Three proposed lower bounds for masses 2, 1 and 1 and charges −1, −1/2 and 2

In the 3D continuum (ħ = 1), three particles with masses 2, 1 and 1 and charges −1, −1/2 and 2 have
H = p₁²/4 + p₂²/2 + p₃²/2 + 1/(2r₁₂) − 2/r₁₃ − 1/r₂₃.
E is the bottom of the spectrum at zero total momentum, with no exchange symmetry imposed.
Test these claims.
(a) With reduced masses the bare state is exp(−4r₁₃/3 − r₂₃/2), where ⟨r₁₂⟩ ≤ 3.253. Bazley's projection gives E ≥ −19/12 + min((1/2)/3.253, 3/16).
(b) With reduced masses 2/3 and 1/2, the cross term p₁·p₂ vanishes for s orbitals and the repulsion is positive, so E ≥ −4/3 − 1/4.
(c) Particle 1 has at least −4/3, and screens particle 2's attraction from 1 to 1/2, so E ≥ −4/3 − (1/2)·(1/2)²/2.

Final and intermediate bounds are rounded outwards (lower ones down, upper ones up) unless marked otherwise, with their coefficients rounded in the safe direction and the masses around a fixed centre up. The gap comes from the printed bounds.

1. A trial state. Any state's mean energy bounds E from above. Put r₁₂ = x + y, r₁₃ = x + z, r₂₃ = y + z, with volume r₁₂r₁₃r₂₃ dx dy dz. For the weight exp(−αx − βy − γz), let Π = αβγ. In units of 1/Π³, the overlap (the integral of 1) is 2(α + β + γ)(αβ + αγ + βγ) − 4Π, and the integral of 1/r₁₂ is 2α²β² + (α + β + γ)Π. By parts, ψ = e^(−F) has ⟨p²⟩ = ⟨∇²F⟩/2. Take ψ = exp(−r₁₂/2 − 4r₁₃ − r₂₃/2).
ψ² has (α, β, γ) = (9, 2, 9), Π = 162 and overlap 2·20·117 − 4·162 = 4032. 1/r₁₂ gives 2·18² + 3240 = 3888, 1/r₁₃ gives 2·81² + 3240 = 16362 and 1/r₂₃ gives 2·18² + 3240 = 3888.
Then p₁² gives (1/2)·3888 + 4·16362 = 67392, p₂² gives (1/2)·3888 + (1/2)·3888 = 3888 and p₃² gives 4·16362 + (1/2)·3888 = 67392. The kinetic energy is (1/4)·67392 + (1/2)·3888 + (1/2)·67392 = 52488 and the net attraction is −(1/2)·3888 + 2·16362 + 3888 = 34668.
Multiplying the exponents by λ gives ⟨H⟩ ≤ 13.0179λ² − 8.59821λ. At λ ≈ 0.3302, E ≤ −8.59821²/(4·13.0179) ≤ −1.4197.

2. A bound that holds. Since p₃² = (p₁ + p₂)² = 0.32p₁² − 8p₂²/17 + (25/17)(0.68p₁ + p₂)², the kinetic energy is at least that of masses 1.22 and 17/9 around a fixed centre. Without 1/(2r₁₂) the ground state is exp(−2.44r₁₃ − 17r₂₃/9), at −2.44 − 17/18 = −1523/450, and the next level is 17/24 higher. The bare ground state has ⟨r₁₂⟩ = 3/4.88 + 3/(34/9) − (3·2.44² + 7·2.44·(17/9) + 3·(17/9)²)/(2·(974/225)³) ≤ 1.034, so by Cauchy–Schwarz 1/(2r₁₂) is at least (1/2)/1.034 times its projector. That lifts this one state and leaves the next level where it is.
E ≥ −1523/450 + min((1/2)/1.034, 17/24) ≥ −2.9009.

3. The claims.
(a) comes to about −1.4296, which the bounds here don't decide. The argument fails. That state isn't an eigenfunction without repulsion. The term p₁·p₂ takes both signs, and a correlated state can make it negative.
(b) comes to about −1.5833, which the bounds here don't decide. The argument fails. The term p₁·p₂ takes both signs, and a correlated state can make it negative.
(c) comes to −1.3959 (rounded down), and is false: the trial state lies at least 0.0238 below it. By Newton's theorem 1/(2r₂₃) is the most that a spherical cloud can repel, so this is an upper bound.

Result: −2.9009 ≤ E ≤ −1.4197. The gap is 104% of the trial state's total binding, 1.4197.